The order of the low levels of LiH₃⁴⁺ (T shape, R = 1.5 bohr)

Two electrons move in the continuum around fixed nuclei: H(2), H(3) and Li are each a distance R from H(1), with H(2) and H(3) opposite and Li at right angles to them, where R = 1.5. In atomic units Ĥ = h₁ + h₂ + 1/r₁₂, with h = −∇²/2 − 1/r_H(1) − 1/r_H(2) − 1/r_H(3) − 3/r_Li. Energies omit the nuclear repulsion, 2·1/1.5 + 3/1.5 + 2·3/2.1213 + 1/3 ≈ 6.495. The point group is C2v, with H(1) at (0, 0, −0.75), H(2) at (0, 1.50, −0.75), H(3) at (0, −1.50, −0.75) and Li at (0, 0, 0.75). Levels are numbered 1¹A₁, 2¹A₁, … in each sector. How much of their order can be proved?

Bounds are rounded outwards (lower ones down, upper ones up). Gaps come from the printed numbers.

The states of h below −0.83 are counted by the eigenvalues above 1 of its Birman–Schwinger kernel. Expanding that in 2024 Sturmians, with a bound on the rest, shows that eigenvalue number 30 is at most 0.975, so there are only 29: 12×a₁ + 7×b₂ + 7×b₁ + 3×a₂. Gaussian orbitals |i⟩ approximate those, and 3×a₁ + 2×b₂ + b₁ more allow for correlation. Bounds on their residuals prove h ≥ Σ eᵢ|i⟩⟨i| − 0.83(1 − P), where P projects on all 35. These are the main ones used below, with their radius about the centre of charge, their mean inverse distance from each kind of centre (which shows where they sit) and their e:

orbital | √⟨r²⟩ | ⟨1/r_H(1)⟩ | ⟨1/r_H(2)⟩ | ⟨1/r_Li⟩ | e
1a₁ | 0.914 | 0.69 | 0.48 | 2.97 | −6.131
2a₁ | 1.25 | 1.34 | 0.70 | 0.82 | −3.510
1b₂ | 1.62 | 0.69 | 0.75 | 0.69 | −2.906
1b₁ | 1.57 | 0.64 | 0.47 | 0.82 | −2.580
3a₁ | 2.1 | 0.57 | 0.51 | 0.74 | −2.321
2b₂ | 2.0 | 0.55 | 0.62 | 0.70 | −2.068
4a₁ | 2.0 | 0.69 | 0.54 | 0.69 | −1.976
5a₁ | 2.2 | 0.64 | 0.60 | 0.60 | −1.945

Without repulsion a configuration has its bare energy, the sum of its e. A state with an electron outside P is only known to lie above −6.131 − 0.83 = −6.961, a ceiling on every bound from these orbitals. Bazley's projection restores part of the repulsion: by Cauchy–Schwarz, 1/r₁₂ is at least the operator that is (Q r₁₂ Q)⁻¹ on a set Q of configurations and 0 elsewhere, so that replacement lowers every level. Here Q holds all 1225 products, and the true Ĥ in the same space gives upper bounds (63 s). Each gap is relative to the level's distance below the one-electron ion at −6.128.

level | leading configuration (uncertified) | its bare energy | lower | upper | gap
1¹A₁ | (1a₁)² 95% | −6.131 − 6.131 = −12.262 | −10.712 | −10.554 | 3.6%
1³A₁ | 1a₁ 2a₁ 98% | −6.131 − 3.510 = −9.641 | −9.007 | −8.989 | 0.63%
2¹A₁ | 1a₁ 2a₁ 93% | −6.131 − 3.510 = −9.641 | −8.909 | −8.851 | 2.1%
1³B₂ | 1a₁ 1b₂ 96% | −6.131 − 2.906 = −9.037 | −8.447 | −8.432 | 0.65%
1¹B₂ | 1a₁ 1b₂ 93% | −6.131 − 2.906 = −9.037 | −8.418 | −8.396 | 0.97%
1³B₁ | 1a₁ 1b₁ 95% | −6.131 − 2.580 = −8.711 | −8.043 | −8.024 | 1.0%
1¹B₁ | 1a₁ 1b₁ 90% | −6.131 − 2.580 = −8.711 | −7.993 | −7.959 | 1.9%
2³A₁ | 1a₁ 3a₁ 92% | −6.131 − 2.321 = −8.452 | −7.881 | −7.859 | 1.3%
3¹A₁ | 1a₁ 3a₁ 83% | −6.131 − 2.321 = −8.452 | −7.846 | −7.813 | 2.0%
2³B₂ | 1a₁ 2b₂ 92% | −6.131 − 2.068 = −8.199 | −7.617 | −7.589 | 1.9%
3³A₁ | 1a₁ 4a₁ 84% | −6.131 − 1.976 = −8.107 | −7.605 | −7.583 | 1.5%
2¹B₂ | 1a₁ 2b₂ 85% | −6.131 − 2.068 = −8.199 | −7.576 | −7.529 | 3.4%
4³A₁ | 1a₁ 5a₁ 83% | −6.131 − 1.945 = −8.076 | −7.563 | −7.542 | 1.5%
4¹A₁ | 1a₁ 4a₁ 42% | −6.131 − 1.976 = −8.107 | −7.553 | −7.513 | 2.9%
5¹A₁ | 1a₁ 5a₁ 43% | −6.131 − 1.945 = −8.076 | −7.535 | −7.481 | 4.0%

The same calculation puts every other level at −7.393 or above, so exactly 8·1 + 7·3 = 29 states lie lower, counting each level's spin and spatial degeneracy. The proved order is 1¹A₁ < 1³A₁ < 2¹A₁ < 1³B₂ < 1¹B₂ < 1³B₁ < 1¹B₁ < 2³A₁ < 3¹A₁ < {2³B₂, 3³A₁} < {2¹B₂, 4³A₁, 4¹A₁, 5¹A₁}, with chains of overlapping enclosures in braces. Within braces, 4³A₁ lies below 5¹A₁. Repulsion puts 3³A₁ below 2¹B₂, although 1a₁ 4a₁ starts 0.092 above 1a₁ 2b₂.

Separate Temple–Lehmann bounds with correlated Gaussians narrow 1¹A₁ to [−10.5667624, −10.5667518], 1³A₁ to [−8.9912486, −8.9911794], 2¹A₁ to [−8.85909, −8.85882] and 1³B₂ to [−8.433798, −8.433681].

Where one configuration makes up at least half of both a triplet and a singlet of the same symmetry, the best of these enclosures test Hund's rule. The means are those of the pure configuration in each spin:

configuration | levels | ⟨r₁₂⟩ | ⟨1/r₁₂⟩ | singlet − triplet | lower level
1a₁ 2a₁ | 1³A₁, 2¹A₁ | 1.70, 1.60 | 0.674, 0.830 | [0.1320894, 0.1324286] | triplet
1a₁ 1b₂ | 1³B₂, 1¹B₂ | 1.82, 1.75 | 0.642, 0.718 | [0.015681, 0.037798] | triplet
1a₁ 1b₁ | 1³B₁, 1¹B₁ | 1.62, 1.51 | 0.734, 0.858 | [0.031, 0.084] | triplet
1a₁ 3a₁ | 2³A₁, 3¹A₁ | 1.89, 1.84 | 0.632, 0.739 | [0.013, 0.068] | triplet
1a₁ 2b₂ | 2³B₂, 2¹B₂ | 2.00, 1.94 | 0.627, 0.715 | [0.013, 0.088] | triplet